Ising three-leg ladder, with J₁, J₂, J₃, J₄ and h

Each cell of an infinite three-leg ladder has spins a, b and c, each ±1. A prime marks a spin of the previous cell. The energy is the sum over cells of w = J₁(ab + bc) + J₂(aa′ + cc′) + J₃bb′ + J₄(ba′ + cb′) − h(a + b + c). Bound the least energy per cell, E₀, over all sequences, for (J₁, J₂, J₃, J₄, h) = (2, −2, 1, −2, 1), (4, 4, 2, 3, 4) and (3, 3, 2, −2, 6).

A sequence is a walk v → v′ on 8 states, the last cell, and w(x) is the cost of appending x. For any function u, u(v′) − u(v) telescopes, so E₀ ≥ min [w + u(v′) − u(v)] over all steps. Any cycle's mean cost is an upper bound, and the best u reaches the minimum mean cycle.

For (2, −2, 1, −2, 1), no step is cheaper than appending +−+ to +++, so E₀ ≥ −4 − 4 − 1 − 1 = −10. Let fₖ(v) = min [w + fₖ₋₁(v′)], with f₀ = 0, be the least cost of k steps from v.

v | w(+++) | w(++−) | w(+−+) | w(+−−) | w(−++) | w(−+−) | w(−−+) | w(−−−) | f₁ | f₂ | f₃ | f₄
+++ | −6 | 0 | −10 | 4 | −4 | 2 | 0 | 14 | −10 | −16 | −24 | −30
++− | −2 | −4 | −6 | 0 | 0 | −2 | 4 | 10 | −6 | −12 | −20 | −26
+−+ | −4 | −6 | −4 | 2 | −2 | −4 | 6 | 12 | −6 | −14 | −20 | −28
+−− | 0 | −10 | 0 | −2 | 2 | −8 | 10 | 8 | −10 | −16 | −22 | −30
−++ | 2 | 8 | −10 | 4 | −4 | 2 | −8 | 6 | −10 | −16 | −24 | −30
−+− | 6 | 4 | −6 | 0 | 0 | −2 | −4 | 2 | −6 | −12 | −20 | −26
−−+ | 4 | 2 | −4 | 2 | −2 | −4 | −2 | 4 | −4 | −12 | −18 | −26
−−− | 8 | −2 | 0 | −2 | 2 | −8 | 2 | 0 | −8 | −14 | −20 | −28

Cutting the walk into free pieces of k steps gives E₀ ≥ min fₖ/k = −10, −8, −8, −15/2. Karp's algorithm finds the cycle (+++ +−+), which gives E₀ ≤ −7, leaving gaps of 17%, 5.6%, 5.6%, 2.8%. Gaps are relative to the full range of the energy per cell, from the minimum to the maximum mean cycle, 18. Take u = min [fₖ + 7k] over k = 0 to 4. Then no excess Δ = w + u(v′) − u(v) + 7 is negative:

v | u | Δ(+++) | Δ(++−) | Δ(+−+) | Δ(+−−) | Δ(−++) | Δ(−+−) | Δ(−−+) | Δ(−−−)
+++ | −3 | 1 | 10 | 0 | 11 | 3 | 12 | 10 | 23
++− | 0 | 2 | 3 | 1 | 4 | 4 | 5 | 11 | 16
+−+ | 0 | 0 | 1 | 3 | 6 | 2 | 3 | 13 | 18
+−− | −3 | 7 | 0 | 10 | 5 | 9 | 2 | 20 | 17
−++ | −3 | 9 | 18 | 0 | 11 | 3 | 12 | 2 | 15
−+− | 0 | 10 | 11 | 1 | 4 | 4 | 5 | 3 | 8
−−+ | 0 | 8 | 9 | 3 | 6 | 2 | 3 | 5 | 10
−−− | −1 | 13 | 6 | 8 | 3 | 7 | 0 | 10 | 7

Δ vanishes along +−+ → +++ → +−+, which repeats (+++ +−+), so E₀ = 2J₂ − J₃ − 2h = −7. No other cycle ties. A cheapest fault, …(+++ +−+) +++ +++ +−+ (+++ +−+)…, pays 1 on +++ → +++. Now vary J₄ alone. As E₀ is concave, certificates at the crossings and limits (not shown) prove the whole table.

a ground state | E₀ | range
(+++) | 2J₄ − 2 | J₄ ≤ −5/2
(+++ +−+) | −7 | −5/2 ≤ J₄ ≤ −1/2
(+−+) | −8 − 2J₄ | J₄ ≥ −1/2

For (4, 4, 2, 3, 4), no step is cheaper than appending +++ to −−−, so E₀ ≥ 8 − 8 − 2 − 6 − 12 = −20.

v | w(+++) | w(++−) | w(+−+) | w(+−−) | w(−++) | w(−+−) | w(−−+) | w(−−−) | f₁ | f₂ | f₃ | f₄
+++ | 12 | −2 | −6 | −4 | 4 | −10 | 2 | 4 | −10 | −26 | −34 | −50
++− | 4 | 6 | −14 | 4 | −4 | −2 | −6 | 12 | −14 | −22 | −38 | −50
+−+ | 2 | 0 | −8 | 6 | −6 | −8 | 0 | 14 | −8 | −24 | −36 | −48
+−− | −6 | 8 | −16 | 14 | −14 | 0 | −8 | 22 | −16 | −30 | −44 | −52
−++ | −2 | −16 | −8 | −6 | 6 | −8 | 16 | 18 | −16 | −30 | −38 | −54
−+− | −10 | −8 | −16 | 2 | −2 | 0 | 8 | 26 | −16 | −24 | −40 | −52
−−+ | −12 | −14 | −10 | 4 | −4 | −6 | 14 | 28 | −14 | −28 | −38 | −52
−−− | −20 | −6 | −18 | 12 | −12 | 2 | 6 | 36 | −20 | −30 | −46 | −54

So E₀ ≥ min fₖ/k = −20, −15, −46/3, −27/2. Karp's algorithm finds the cycle (+−+ −+−), which gives E₀ ≤ −12, leaving gaps of 17%, 6.3%, 6.9%, 3.1%. Gaps are relative to the full range, 48. Take u = min [fₖ + 12k] over k = 0 to 4. Then no excess Δ = w + u(v′) − u(v) + 12 is negative:

v | u | Δ(+++) | Δ(++−) | Δ(+−+) | Δ(+−−) | Δ(−++) | Δ(−+−) | Δ(−−+) | Δ(−−−)
+++ | −2 | 24 | 10 | 8 | 2 | 12 | 0 | 12 | 8
++− | −2 | 16 | 18 | 0 | 10 | 4 | 8 | 4 | 16
+−+ | 0 | 12 | 10 | 4 | 10 | 0 | 0 | 8 | 16
+−− | −8 | 12 | 26 | 4 | 26 | 0 | 16 | 8 | 32
−++ | −6 | 14 | 0 | 10 | 4 | 18 | 6 | 30 | 26
−+− | −4 | 4 | 6 | 0 | 10 | 8 | 12 | 20 | 32
−−+ | −4 | 2 | 0 | 6 | 12 | 6 | 6 | 26 | 34
−−− | −10 | 0 | 14 | 4 | 26 | 4 | 20 | 24 | 48

Δ vanishes along −+− → +−+ → −+−, which repeats (+−+ −+−), so E₀ = 2J₄ − 2J₁ − 2J₂ − J₃ = −12. Other cycles, such as (++− +−+ −++), have no excess either. In all, 5 steps on 4 states lie on such cycles. The largest eigenvalue of their adjacency matrix is the root 1.3247 of x³ − x − 1, whose logarithm, 0.281, is the residual entropy per cell. Now vary h ≥ 0 alone.

a ground state | E₀ | range
(+−+ −+−) | −12 | 0 ≤ h ≤ 4
(++− +−+ −++) | −8 − h | 4 ≤ h ≤ 14
(+++ +−+) | 6 − 2h | 14 ≤ h ≤ 18
(+++) | 24 − 3h | h ≥ 18

For (3, 3, 2, −2, 6), no step is cheaper than appending +−+ to −+−, so E₀ ≥ −6 − 6 − 2 − 4 − 6 = −24.

v | w(+++) | w(++−) | w(+−+) | w(+−−) | w(−++) | w(−+−) | w(−−+) | w(−−−) | f₁ | f₂ | f₃ | f₄
+++ | −8 | −4 | −8 | 8 | −8 | −4 | 4 | 20 | −8 | −28 | −44 | −64
++− | −14 | 2 | −14 | 14 | −14 | 2 | −2 | 26 | −14 | −32 | −50 | −68
+−+ | −8 | −12 | 0 | 8 | −8 | −12 | 12 | 20 | −12 | −36 | −48 | −72
+−− | −14 | −6 | −6 | 14 | −14 | −6 | 6 | 26 | −14 | −32 | −44 | −68
−++ | −10 | −6 | −18 | −2 | 2 | 6 | 6 | 22 | −18 | −30 | −54 | −66
−+− | −16 | 0 | −24 | 4 | −4 | 12 | 0 | 28 | −24 | −36 | −60 | −72
−−+ | −10 | −14 | −10 | −2 | 2 | −2 | 14 | 22 | −14 | −28 | −46 | −64
−−− | −16 | −8 | −16 | 4 | −4 | 4 | 8 | 28 | −16 | −28 | −52 | −64

So E₀ ≥ min fₖ/k = −24, −18, −20, −18. Karp's algorithm finds the cycle (+−+ −+−), which gives E₀ ≤ −18, leaving gaps of 13%, 0, 4.3%, 0. Gaps are relative to the full range, 46. Take u = min [fₖ + 18k] over k = 0 to 4. Then no excess Δ = w + u(v′) − u(v) + 18 is negative:

v | u | Δ(+++) | Δ(++−) | Δ(+−+) | Δ(+−−) | Δ(−++) | Δ(−+−) | Δ(−−+) | Δ(−−−)
+++ | 0 | 10 | 14 | 10 | 26 | 10 | 8 | 22 | 38
++− | 0 | 4 | 20 | 4 | 32 | 4 | 14 | 16 | 44
+−+ | 0 | 10 | 6 | 18 | 26 | 10 | 0 | 30 | 38
+−− | 0 | 4 | 12 | 12 | 32 | 4 | 6 | 24 | 44
−++ | 0 | 8 | 12 | 0 | 16 | 20 | 18 | 24 | 40
−+− | −6 | 8 | 24 | 0 | 28 | 20 | 30 | 24 | 52
−−+ | 0 | 8 | 4 | 8 | 16 | 20 | 10 | 32 | 40
−−− | 0 | 2 | 10 | 2 | 22 | 14 | 16 | 26 | 46

Δ vanishes along −+− → +−+ → −+−, which repeats (+−+ −+−), so E₀ = 2J₄ − 2J₁ − 2J₂ − J₃ = −18. No other cycle ties. A cheapest fault, …(+−+ −+−) +−+ ++− +−+ −+− (+−+ −+−)…, pays 6 on +−+ → ++− and 4 on ++− → +−+, or 10 in all. Now vary h ≥ 0 alone.

a ground state | E₀ | range
(+−+ −+−) | −18 | 0 ≤ h ≤ 28/3
(+++) | 10 − 3h | h ≥ 28/3